Gap of a valence-bond solid of spins 3/2 and 1

An infinite chain repeats the sites A, B, C, D, E, F, of spins 3/2, 1, 1, 3/2, 3/2, 3/2. H = Σhᵢ has 3P(5/2) on AB, P(2) on BC, 4P(5/2) on CD, 2P(2) + 2P(3) on DE, 3P(3) on EF and 3P(2) + 3P(3) on FA, where P(J) projects two neighbours on total spin J. Bound the bulk gap Δ.

All bounds are rounded outwards (lower ones down, upper ones up). The percentage width comes from the printed bounds, as does the percentage after “at least”, which is rounded down.

The ground state Ω has n = 1, 1, 1, 2, 1, 2 spin-½ singlets on AB, BC, CD, DE, EF, FA, which caps J at 3/2, 1, 3/2, 1, 2, 1, and is unique by the AKLT argument. With x = Sᵢ·Sᵢ₊₁:
AB: J = 1/2, 3/2, 5/2 has x = −5/2, −1, 3/2, so h = 3(2x + 5)(x + 1)/20
BC: J = 0, 1, 2 has x = −2, −1, 1, so h = (x + 2)(x + 1)/6
CD: J = 1/2, 3/2, 5/2 has x = −5/2, −1, 3/2, so h = (2x + 5)(x + 1)/5
DE: J = 0, 1, 2, 3 has x = −15/4, −11/4, −3/4, 9/4, so h = −(4x + 15)(4x + 11)(x − 3)/180
EF: J = 0, 1, 2, 3 has x = −15/4, −11/4, −3/4, 9/4, so h = (4x + 15)(4x + 11)(4x + 3)/1920
FA: J = 0, 1, 2, 3 has x = −15/4, −11/4, −3/4, 9/4, so h = −(4x + 15)(4x + 11)(x − 3)/120

Upper bounds. The single mode ΣuᵢSᵢᶻΩ is orthogonal to Ω. Sᵢᶻ raises a bond's total spin J by at most 1, so the bond costs K|uᵢ − uᵢ₊₁|², with K the product of the top J's probability, the mean squared matrix element and the first penalty. Correlations are ⟨SᵢᶻSⱼᶻ⟩ = (Sᵢ+1)(Sⱼ+1)/3 times −n/(n+2) for each bond between.
bond | J: probability | squared element | K | −n/(n+2)
AB | 1/2: 4/9, 3/2: 5/9 | 3/2 → 5/2: 3/10 | 1/2 | −1/3
BC | 0: 1/3, 1: 2/3 | 1 → 2: 5/18 | 5/27 | −1/3
CD | 1/2: 4/9, 3/2: 5/9 | 3/2 → 5/2: 3/10 | 2/3 | −1/3
DE | 0: 3/8, 1: 5/8 | 1 → 2: 2/3 | 5/6 | −1/2
EF | 0: 1/6, 1: 5/12, 2: 5/12 | 2 → 3: 7/20 | 7/16 | −1/3
FA | 0: 3/8, 1: 5/8 | 1 → 2: 2/3 | 5/4 | −1/2
For uᵢ = (−1)ⁱ a cell has energy 1673/108 and squared norm 19606/969, so Δ ≤ 0.766. Multiplying uᵢ by 0, 3, 2, 0, 2, 1 on A, B, C, D, E, F changes these to 8777/432 and 119215/3876, so Δ ≤ 0.661. Optimizing a plane wave that alters Ω's matrix-product tensors on 1, 2, 3, 4 sites (18, 66, 202, 684 parameters, 2 s) gives Δ ≤ 0.594, 0.5587, 0.5565, 0.5561 at a phase per cell of 0. On 3 sites, waves with Sᶻ = 0, 1, 2 give 0.5565, 0.5565, 1.42.

On three sites the penalized spins of the two bonds overlap by 6j symbols. The lowest sectors of h₁ + h₂ with several states in which both bonds can be penalized:
sites | total spin | bond spins | overlaps | least nonzero level
ABC | 3/2 | 5/2 × 2 | [[√5/10]] | 20E² − 80E + 57 = 0, E = (20 − √115)/10
ABC | 5/2 | 5/2 × 2 | [[√30/10]] | 10E² − 40E + 21 = 0, E = (20 − √190)/10
BCD | 3/2 | 2 × 5/2 | [[√5/10]] | 5E² − 25E + 19 = 0, E = (25 − 7√5)/10
BCD | 5/2 | 2 × 5/2 | [[√30/10]] | 5E² − 25E + 14 = 0, E = (25 − √345)/10
CDE | 1 | 5/2 × 2 | [[√5/10]] | 5E² − 30E + 38 = 0, E = (15 − √35)/5
CDE | 2 | 5/2 × 2,3 | [[√35/10,√2/10]] | (E − 2)(25E² − 150E + 126) = 0, E = (15 − 3√11)/5
CDE | 3 | 5/2 × 2,3 | [[2√5/5,√5/5]] | 2
DEF | 3/2 | 2,3 × 3 | [[√35/20], [1/20]] | (E − 2)(50E² − 250E + 273) = 0, E = (25 − √79)/10
DEF | 5/2 | 2,3 × 3 | [[√10/5], [1/5]] | 4/5
DEF | 7/2 | 2,3 × 3 | [[√3/2], [1/2]] | 2
EFA | 3/2 | 3 × 2,3 | [[√35/20,1/20]] | 21/10
EFA | 5/2 | 3 × 2,3 | [[√10/5,1/5]] | (E − 3)(25E² − 150E + 126) = 0, E = (15 − 3√11)/5
EFA | 7/2 | 3 × 2,3 | [[√3/2,1/2]] | 3
FAB | 1 | 2 × 5/2 | [[√5/10]] | 20E² − 120E + 171 = 0, E = (30 − 3√5)/10
FAB | 2 | 2,3 × 5/2 | [[√35/10], [√2/10]] | (E − 3)(100E² − 600E + 567) = 0, E = (30 − 3√37)/10
FAB | 3 | 2,3 × 5/2 | [[2√5/5], [√5/5]] | 3
Over all sectors, listed or not, the nonzero levels are at least 0.6215 on ABC; 0.6425 on BCD; 1.01 on CDE and EFA; 4/5 on DEF; 1.1751 on FAB. As H² ≥ Σ(hᵢ + hᵢ₊₁)² − Σhᵢ², and h² is at most its largest weight times h, H² ≥ γH holds with γ, set by CD, equal to 0.6425 + 1.01 − 4, which is not positive.

Lower bounds. Let εₘ be the least nonzero level of m consecutive terms with open ends. Terms more than 1 apart commute, so their products are ≥ 0, and ‖h‖ ≤ 4. Squaring the block and adding its translates, as Knabe did, then gives Δ ≥ (mεₘ − 4)/(m − 1), which no length below makes positive. Gosset and Mozgunov's weights j(m + 1 − j) on the terms give (28/27)(ε₆ − 3/7) at m = 6. More flexibly, a semidefinite program makes Σᵢⱼhᵢhⱼ/(m − |i − j|) − γΣhᵢ/m + Y⊗1 − 1⊗Y ≥ 0 on the block, where Y acts on the excited states of m − 1 terms, within each total spin. Over all translates Y cancels and only distant products are missing, so H² ≥ γH and Δ ≥ γ.
m | largest matrix | εₘ ≥ | its total spin and sites | Gosset–Mozgunov | unknowns in Y | γ | seconds
2 | 4 | 0.6215 | 5/2, ABC | none | 8 | fails (≈ −0.54) | 0.05
3 | 11 | 0.5697 | 2, ABCD | none | 76 | 0.416 | 0.2
4 | 30 | 0.5798 | 5/2, ABCDE | none | 695 | 0.543 | 0.7
5 | 81 | 0.5626 | 3, ABCDEF | none | 6494 | 0.5536 | 47
6 | 276 | 0.5673 | 5/2, ABCDEFA | 0.143 | – | not run | 1

What mattered at m = 4. Each version of that inequality is limited by a worst block state (uncertified), whose products at distance 0, 1, … add up to about the best γ, in units of its energy. With Y = 0 it has 22, 13, 48, 17% of its energy on successive terms, whereas Y forces equal shares, on average over where the block starts.
version | % of its energy in the leading parts of h | products by distance | γ
Y = 0 | DE(2): 46, BC(2): 22, EF(3): 17, CD(5/2): 13, the rest: 2 | 2.214, −2.157, 0.180, 0.002 | 0.239
no products beyond distance 1 | DE(2): 24, EF(3): 20, FA(2): 19, BC(2): 17, the rest: 20 | 2.485, −2.341 | 0.143
full | BC(2): 54, DE(2): 14, AB(5/2): 9, EF(3): 8, the rest: 15 | 1.843, −1.431, 0.127, 0.004 | 0.543

So 0.5536 ≤ Δ ≤ 0.5561, a width of 0.45% of the upper bound. The bound from the best explicit u above is too high by at least 18%.